Rydberg blockade on a 24-site patch of the honeycomb lattice, at detuning Δ = 0

24 atoms sit on a triangular grid of spacing 1 (dots are empty):
   .   1   .   2   .
 3   .   4   5   .   6
   7   8   .   9  10
11   .  12  13   .  14
  15  16   .  17  18
19   .  20  21   .  22
   .  23   .  24   .
A radius of 1.3 blockades 27 pairs. No such pair may be doubly excited. In units of half the Rabi frequency, H = −Σ σˣᵢ − Δk on the allowed configurations, where k counts excited atoms and Δ = 0. Bound the lowest energy E₀.

Bounds, including those on Hψ/ψ, ⟨k⟩ and the cliques' levels, are rounded outwards (lower ones down, upper ones up). Widths come from the printed bounds.

Keeping the blockade only inside the cliques {1,4}, {2,5}, {3,7}, {6,10}, {8,12}, {9,13}, {11}, {14}, {15,19}, {16}, {17}, {18,22}, {20,23}, {21,24} enlarges the space, which can only lower the energy. Each clique is then a superatom whose drive grows as √size, with lowest level −√2 > −1.415 and −√1 = −1, so E₀ ≥ −10×1.415 − 4×1 = −18.15.

Off-diagonal elements are ≤ 0, so E₀ ≥ min Hψ/ψ for any ψ > 0 (Barta). The N(k) configurations with k excitations leave at most F(k) atoms free to be excited. Take ψ = 0.76ᵏ. Then Hψ/ψ (last column) is lowest for an excited set that leaves the most free:
k | N | F | −k/0.76 − 0.76F ≥
0 | 1 | 24 | −18.24
1 | 24 | 22 | −18.04
2 | 249 | 20 | −17.84
3 | 1474 | 19 | −18.39
4 | 5538 | 17 | −18.19
5 | 13,910 | 15 | −17.98
6 | 23,991 | 14 | −18.54
7 | 28,774 | 12 | −18.34
8 | 24,092 | 10 | −18.13
9 | 14,060 | 8 | −17.93
10 | 5681 | 7 | −18.48
11 | 1556 | 5 | −18.28
12 | 271 | 3 | −18.07
13 | 26 | 1 | −17.87
14 | 1 | 0 | −18.43
So this ψ gives E₀ ≥ −18.54. From above, ψ = 0.7ᵏ weights the rows by N×0.49ᵏ, mostly k = 2 (3.8%), k = 3 (10.9%), k = 4 (20.0%), k = 5 (24.7%), k = 6 (20.8%), k = 7 (12.2%), k = 8 (5.0%) and k = 9 (1.4%). The unrounded weights give ⟨k⟩ ≥ 5.115, so E₀ ≤ −(2/0.7)⟨k⟩ ≤ −14.61.

Now let ψ be any function of k. Barta gives E₀ ≥ −18.24 if every ratio r(k) = ψ(k+1)/ψ(k) has F(k)r(k) ≤ 18.24 − k/r(k−1). Rounding each down:
  r(0) = 18.24/24 → 0.76
  r(1) = (18.24 − 1/0.76)/22 → 0.7692
  r(2) = (18.24 − 2/0.7692)/20 → 0.7819
  r(3) = (18.24 − 3/0.7819)/19 → 0.758
  r(4) = (18.24 − 4/0.758)/17 → 0.7625
  r(5) = (18.24 − 5/0.7625)/15 → 0.7788
  r(6) = (18.24 − 6/0.7788)/14 → 0.7525
  r(7) = (18.24 − 7/0.7525)/12 → 0.7448
  r(8) = (18.24 − 8/0.7448)/10 → 0.7498
  r(9) = (18.24 − 9/0.7498)/8 → 0.7795
  r(10) = (18.24 − 10/0.7795)/7 → 0.773
  r(11) = (18.24 − 11/0.773)/5 → 0.8019
  r(12) = (18.24 − 12/0.8019)/3 → 1.0918
  r(13) = (18.24 − 13/1.0918)/1 → 6.333
and finally 18.24 − 14/6.333 ≈ 16 ≥ 0. This is a tridiagonal eigenproblem with squared off-diagonals (k+1)F(k) = 24, 44, 60, 76, 85, 90, 98, 96, 90, 80, 77, 60, 39, 14. Rayleigh's upper bound replaces F(k) by its mean (k+1)N(k+1)/N(k), giving 24, 2²×249/24 ≈ 41.5, 3²×1474/249 ≈ 53.3, 4²×5538/1474 ≈ 60.1, 5²×13910/5538 ≈ 62.8, 6²×23991/13910 ≈ 62.1, 7²×28774/23991 ≈ 58.8, 8²×24092/28774 ≈ 53.6, 9²×14060/24092 ≈ 47.3, 10²×5681/14060 ≈ 40.4, 11²×1556/5681 ≈ 33.1, 12²×271/1556 ≈ 25.1, 13²×26/271 ≈ 16.2, 14²×1/26 ≈ 7.54.

Or each excited atom brings its own factor:
atoms | neighbours | factor | true occupation ≈
1, 2, 23, 24 | 1: {4} | 0.8 | 0.39
3, 6, 19, 22 | 3: {7} | 0.83 | 0.44
11, 14 | 11: {7,15} | 0.83 | 0.39
4, 5, 20, 21 | 4: {1,5,8} | 0.6 | 0.09
7, 10, 15, 18 | 7: {3,8,11} | 0.55 | 0.04
8, 9, 16, 17 | 8: {4,7,12} | 0.8 | 0.27
12, 13 | 12: {8,13,16} | 0.6 | 0.11
Of the 119,648 configurations, none is worse than the first of these three:
  {1,3,5,8,10,11,13,16,18,19,21,23} excited, none free: −4/0.8 − 3/0.83 − 3/0.6 − 2/0.55 ≥ −17.251
  {3,6,11,14,19,22} excited, {1,2,4,5,8,9,12,13,16,17,20,21,23,24} free: −6/0.83 − 8×0.8 − 6×0.6 ≥ −17.229
  {1,3,6,8,11,14,16,19,22,23} excited, {2,5,9,13,17,21,24} free: −4/0.8 − 6/0.83 − 4×0.8 − 3×0.6 ≥ −17.229
So E₀ ≥ −17.251, against −18.54 with one factor.

Barta's and Rayleigh's bounds, each optimized separately, with parameters counted after symmetry and widths relative to the 15.2312 that driving provably gains:
  ψ(k), from the two tridiagonal eigenvalues (14 parameters): [−18.2342, −14.6359], 24%
  a factor per excited atom (7 parameters, 0.2 s): [−17.2112, −15.1859], 13%
  × a function of k (20 parameters, 1 s): [−16.8175, −15.1898], 11%
  × a factor per free atom (25 parameters, 2 s): [−15.5846, −15.2272], 2.3%
  × pair factors at distance 2 in the blockade graph (36 parameters, 5 s): [−15.4451, −15.2281], 1.4%
  eigenvector (all 119,648 configurations, 0.6 s): [−15.2313, −15.2312]

Eigenvectors also give E₀ ≥ −13.8586 at Δ = −0.25 and −16.8149 at 0.25. By concavity in Δ, the ground state's ⟨k⟩ lies between 4(15.2312 − 13.8586) = 5.4904 and 4(16.8149 − 15.2312) = 6.3348.